From density inequalities to an energy bound: Bk³⁺

The berkelium ion Bk³⁺ has 94 electrons and a fixed nucleus, with H = Σᵢ(−½∇ᵢ² − 97/rᵢ) + W (continuum, nonrelativistic, atomic units), where W sums 1/rᵢⱼ over 4371 pairs. A state with density ρ has kinetic energy T ≥ K∫ρ^(5/3) with K = 2.235 (Lieb–Thirring, with Frank, Hundertmark, Jex and Nam's constant), and ⟨W⟩ ≥ D(ρ) − C∫ρ^(4/3) with C = 1.68 (Lieb–Oxford), where D is the Hartree energy. Use them to bound Bk³⁺'s lowest energy E.

Bounds are rounded outwards (lower ones down, upper ones up). Gaps and percentages come from the printed numbers.

The Hartree–Fock determinant [Rn] 5f⁸ ⁷F gives E ≤ −29098. It has T = 29099 against K∫ρ^(5/3) = 21670, and a repulsion 470 below its Hartree energy against the allowance C∫ρ^(4/3) = 1031 (ρ spherically averaged). So Lieb–Thirring gives away 7429, or 26% of T, and Lieb–Oxford 561.

Without W, Lieb–Thirring gives E ≥ −1.471 × 97² × 94^(1/3) ≥ −62932, where the exact shells give −97²(2/2 + 8/8 + 18/18 + 32/32 + 34/50) ≥ −44035. To keep W, use D(ρ) ≥ ∫Vρ − D(σ), which drops D(ρ − σ) ≥ 0. Here σ is a sum of Gaussians of charges q and radii a, with the potential V = Σq erf(r/a)/r. Then E ≥ 94μ − D(σ) + ∫min[Kρ^(5/3) − Cρ^(4/3) − (97/r − V + μ)ρ], minimized over ρ at each point. With (q, a) = (2.6, 0.011), (13.8, 0.051), (36.7, 0.17), (39.2, 0.54) and μ = −2.9, E ≥ −44056. That is still 21 below the bare shells.

Instead, apply Lieb–Thirring only to a share ε of T, just to tame the concave term, and keep the rest exact. As f(ρ) = εKρ^(5/3) − Cρ^(4/3) ≥ −C²ρ/(4εK), that costs about εT + 94C²/(4εK) = 29099ε + 29.7/ε, which suggests ε ≈ 0.032. The full bound is best at ε = 0.031, which leaves 94 electrons in h = −0.4845∇² − 97/r + V − C²/(0.124K), a shift of about 10.2. Then (q, a) = (1.2, 0.0089), (5.3, 0.035), (15.3, 0.095), (37.6, 0.26), (33.1, 0.86) gives D(σ) ≤ 11268.38 (the unrounded sum of self-energies near 64.5, 320, 983, 2169, 508 and cross terms near 199, 217, 196, 52.1, 904, 857, 230, 2345, 660, 1563) and, per electron, the lower bounds 1s² −4232.13, 2s² −746.20, 2p⁶ −722.59, 3s² −197.77, 3p⁶ −186.28, 3d¹⁰ −164.90, 4s² −58.62, 4p⁶ −53.29, 4d¹⁰ −43.38, 4f¹⁴ −29.61, 5s² −21.43, 5p⁶ −19.31, 5d¹⁰ −15.56, 6s² −12.36, 6p⁶ −11.87, 5f⁸ −11.30, so E ≥ −19240.40 − 11268.38 ≥ −30509.

A better line under f is a tangent to its convex envelope g, taken at the local value of σ: f(ρ) ≥ g(σ) + g′(σ)(ρ − σ). For ε = 0.047, g = f above ρ = (C/(2εK))³ = 511, where the determinant has about 24 electrons. Now h = −0.4765∇² − 97/r + V + g′(σ), with (q, a) = (0.2, 0.0048), (1.2, 0.011), (5.4, 0.037), (15.5, 0.097), (37.1, 0.26), (32.9, 0.84). The tables give its terms at a few radii (adding V's parts as rounded), and then its filled levels beside the unscreened ones.

r | σ | V | g′(σ)
0.01 | 96300 | 20 + 96 + 161 + 180 + 161 + 44 = 662 | 265
0.03 | 13200 | 7 + 40 + 135 + 175 + 160 + 44 = 561 | 44.8
0.1 | 1400 | 2 + 12 + 54 + 133 + 153 + 44 = 398 | −3.15
0.3 | 109 | 0.7 + 4.0 + 18.0 + 51.7 + 111.0 + 42.4 = 227.8 | −6.72
1 | 2.42 | 0.2 + 1.2 + 5.4 + 15.5 + 37.1 + 29.9 = 89.3 | −6.72
3 | under 0.001 | 0.07 + 0.40 + 1.80 + 5.17 + 12.37 + 10.97 = 30.78 | −6.72

subshell | electrons | −97²/(1.906n²) | determinant's orbital energy | level ≥
1s | 2 | −4937 | −4148 | −4067.38
2s | 2 | −1234 | −735 | −723.65
2p | 6 | −1234 | −712 | −702.92
3s | 2 | −549 | −192 | −191.69
3p | 6 | −549 | −180 | −181.32
3d | 10 | −549 | −159 | −161.75
4s | 2 | −309 | −52.0 | −54.63
4p | 6 | −309 | −46.6 | −49.64
4d | 10 | −309 | −36.4 | −40.21
4f | 14 | −309 | −22.2 | −26.93
5s | 2 | −197 | −12.8 | −17.82
5p | 6 | −197 | −10.5 | −15.79
5d | 10 | −197 | −6.41 | −12.17
6s | 2 | −137 | −2.69 | −8.98
6p | 6 | −137 | −1.95 | −8.50
5f | 8 | −197 | −1.83 | −7.97

With D(σ) ≤ 11360.85 (the unrounded sum of self-energies near 3.32, 52.2, 314, 988, 2112, 514 and cross terms near 22.6, 32.7, 36.0, 32.2, 8.84, 189, 215, 193, 53.0, 910, 861, 238, 2338, 680, 1566) and ∫[σg′(σ) − g(σ)] ≤ 403.46, E ≥ −18459.40 − 11360.85 − 403.46 ≥ −30224. Other shares, with σ refitted, give:

ε | constant shift: E ≥ | tangent: E ≥ | gain
0.01 | −31892 | −31884 | 8
0.02 | −30703 | −30631 | 72
0.09 | −31797 | −30428 | 1369
0.2 | −35942 | −31298 | 4644

Evaluating each step in the determinant splits the gap (uncertified):

step | constant, ε = 0.031 | tangent, ε = 0.047
Lieb–Oxford | 561 | 561
Lieb–Thirring on εT | 230 | 349
replacing f by a line | 598 | 200
D(ρ − σ) | 3 | 3
the rest (orbital relaxation, mesh and rounding) | 19 | 13

The pointwise, constant and tangent bounds miss the determinant by 51%, 4.8% and 3.9% of its energy. In the last, Lieb–Oxford causes 50% of the gap. The bound −30224 closes 92% of the bare shells' gap. Onsager's smearing, which needs no share of T, gives the best bound, E ≥ −29556. The pointwise, constant and tangent bounds took 0.7, 2 and 12 seconds, but the constant one started from the σ of Onsager's bound, which took 10.